The spinless Salpeter equation for a particle of mass 1 in a half-screened charge

In the continuum in three dimensions (ħ = c = 1), H = √(p² + 1) + V(r), with V = −0.225(1 + e^(−0.05r))/r. Bound the lowest level E for ℓ = 0, 1 and 3. Gaps are relative to the binding energy below 1.

Bounds are rounded outwards (lower ones down, upper ones up); those from the best φ have an extra margin of 10⁻⁸. Gaps and other percentages come from the printed numbers.

Two local substitutes for the root give lower bounds. One is Herbst's inequality, which in the sector ℓ is |p| ≥ C/r with C = 2Γ(ℓ/2 + 1)²/Γ(ℓ/2 + ½)². It's applied after √(p² + 1) ≥ s|p| + √(1 − s²) for any s in [0, 1]. The other uses that the square root is operator monotone: for any φ(r), 1 + p² ≥ M = 1 + φ′ + (2ℓ + 2)φ/r − φ², so H ≥ V + √M if M ≥ 0. From above, the root lies below each tangent (1 + p² + μ²)/(2μ), which gives a Schrödinger operator, and Ritz's method can take it exactly in momentum space. All bounds are proved in interval arithmetic. Brackets show the gap to the best bound on the other side.

For ℓ = 0, where the binding energy is about 0.118 (uncertified):
- With C = 2/π and s = 0.71, V + 0.71C/r ≥ 0, with its minimum at r → ∞, and the mass adds about 0.7042, so E ≥ 0.704 (152%).
- φ = 0.29/r + 0.522 gives M = 0.2059/r² + 0.74124/r + 0.727516 and E ≥ 0.852 (27%), tightest at r ≈ 0.43 and ∞.
- φ = 0.28206/r + 0.514 + 0.18/(10 + r) gives M = 0.2025021564/r² + 0.73804232/r + 0.735804 + 0.2584584/(r(10 + r)) − 0.18504/(10 + r) − 0.2124/(10 + r)² and E ≥ 0.857 (22%), tightest at r ≈ 1.2.
- φ = 0.282056/r + 0.513618 + 0.2946/(10 + r) − 0.012293e^(−0.2r) gives E ≥ 0.858 (21%), tightest at r ≈ 0.80 and 3.8.
- The best φ solves a Klein–Gordon problem: a validated node count shows 1 + p² ≥ max(0.858 − V, 0)², so E ≥ 0.858 (21%).
- The nonrelativistic tangent μ = 1 adds 1 to the level of p²/2 + V, at most −0.0908, so E ≤ 0.910 (44%).
- The tangent μ = 1.12 adds about 1.0064 to the level of p²/2.24 + V, at most −0.1029, so E ≤ 0.904 (39%).
- The radial function e^(−0.61r) has ⟨V⟩ ≈ −0.2639 and ⟨p²⟩ = 0.3721, so Jensen's inequality would put its kinetic term below 1.1714. Its momentum density, ∝ p²/(p² + 0.3721)⁴, gives about 1.1550, so E ≤ 0.892 (29%).
- Polynomials of 4, 6 and 8 terms times e^(−1.2r) give E ≤ 0.88674, 0.88399 and 0.88336 (0.9 s).
So 0.858 ≤ E ≤ 0.88336, a gap of 21%. The last Ritz step gained 2.5% of that.

For ℓ = 1, where the binding energy is about 0.0173 (uncertified):
- With C = π/2 and s = 0.29, V + 0.29C/r ≥ 0, with its minimum at r → ∞, and the mass adds about 0.95703, so E ≥ 0.9570 (148%).
- φ = 1.5/r gives M = 2.25/r² + 1 and E ≥ 0.9639 (109%), tightest at r ≈ 4.8.
- φ = 0.34/r + 0.191r/√(4 + r²) gives M = 0.9044/r² + 1 + 0.82512/√(4 + r²) − 0.036481r²/(4 + r²) − 0.191r²/(4 + r²)^(3/2) and E ≥ 0.9814 (7.4%), tightest at r ≈ 6.3.
- φ = 0.252/r + 0.186r/√(4 + r²) + 0.0045r e^(−0.1r) gives M = 0.692496/r² + 1 + 0.020232e^(−0.1r) − 0.00045r e^(−0.1r) − 0.00002025r²e^(−0.2r) + 0.836256/√(4 + r²) − 0.001674r²e^(−0.1r)/√(4 + r²) − 0.034596r²/(4 + r²) − 0.186r²/(4 + r²)^(3/2) and E ≥ 0.98247 (1.2%), tightest at r ≈ 1.8 and 9.5.
- The best φ gives E ≥ 0.982656 (0.12%).
- The nonrelativistic tangent μ = 1 adds 1 to the level of p²/2 + V, at most −0.0166591, so E ≤ 0.983341 (4.0%).
- The tangent μ = 1.024 adds about 1.0002813 to the level of p²/2.048 + V, at most −0.0172153, so E ≤ 0.983066 (2.4%).
- The radial function r e^(−0.23r) has ⟨V⟩ ≈ −0.0430000 and ⟨p²⟩ = 0.0529, so Jensen's inequality would put its kinetic term below 1.0261092. Its momentum density, ∝ p⁴/(p² + 0.0529)⁶, gives about 1.0257364, so E ≤ 0.982737 (0.47%).
- Polynomials of 4, 6 and 8 terms times r e^(−0.3r) give E ≤ 0.9826862, 0.9826780 and 0.9826767 (1.1 s).
So 0.982656 ≤ E ≤ 0.9826767, a gap of 0.12%. The last Ritz step gained 6.3% of that.

For ℓ = 3, where the binding energy is about 0.00185 (uncertified):
- With C = 9π/8 and s = 0.13, V + 0.13C/r ≥ 0, with its minimum at r → ∞, and the mass adds about 0.991514, so E ≥ 0.99151 (359%).
- φ = 3.5/r gives M = 12.25/r² + 1 and E ≥ 0.99742 (39%), tightest at r ≈ 38.
- φ = 1.2/r + 0.05534r/√(400 + r²) gives M = 6.96/r² + 1 + 0.365244/√(400 + r²) − 0.0030625156r²/(400 + r²) − 0.05534r²/(400 + r²)^(3/2) and E ≥ 0.998136 (0.79%), tightest at r ≈ 33 and 84.
- φ = 0.31/r + 0.054r/√(400 + r²) + 0.957r/(100 + r²) gives M = 2.0739/r² + 1 + 0.45252/√(400 + r²) + 8.01966/(100 + r²) − 0.002916r²/(400 + r²) − 0.103356r²/((100 + r²)√(400 + r²)) − 0.054r²/(400 + r²)^(3/2) − 2.829849r²/(100 + r²)² and E ≥ 0.9981452 (0.30%), tightest at r ≈ 31 and 71.
- The best φ gives E ≥ 0.9981506609 (0.00098%).
- The nonrelativistic tangent μ = 1 adds 1 to the level of p²/2 + V, at most −0.0018430180, so E ≤ 0.998156982 (0.34%).
- The tangent μ = 1.0027 adds about 1.0000036352 to the level of p²/2.0054 + V, at most −0.0018501370, so E ≤ 0.998153499 (0.15%).
- The radial function r³ e^(−0.073r) has ⟨V⟩ ≈ −0.0044954920 and ⟨p²⟩ = 0.005329, so Jensen's inequality would put its kinetic term below 1.0026609597. Its momentum density, ∝ p⁸/(p² + 0.005329)¹⁰, gives about 1.0026589598, so E ≤ 0.998163468 (0.69%).
- Polynomials of 4, 6 and 8 terms times r³ e^(−0.1r) give E ≤ 0.998153649, 0.998150750 and 0.998150679 (1.1 s).
So 0.9981506609 ≤ E ≤ 0.998150679, a gap of 0.00098%.

The step from ℓ = 0 to ℓ = 1 is therefore between 0.099 and 0.125.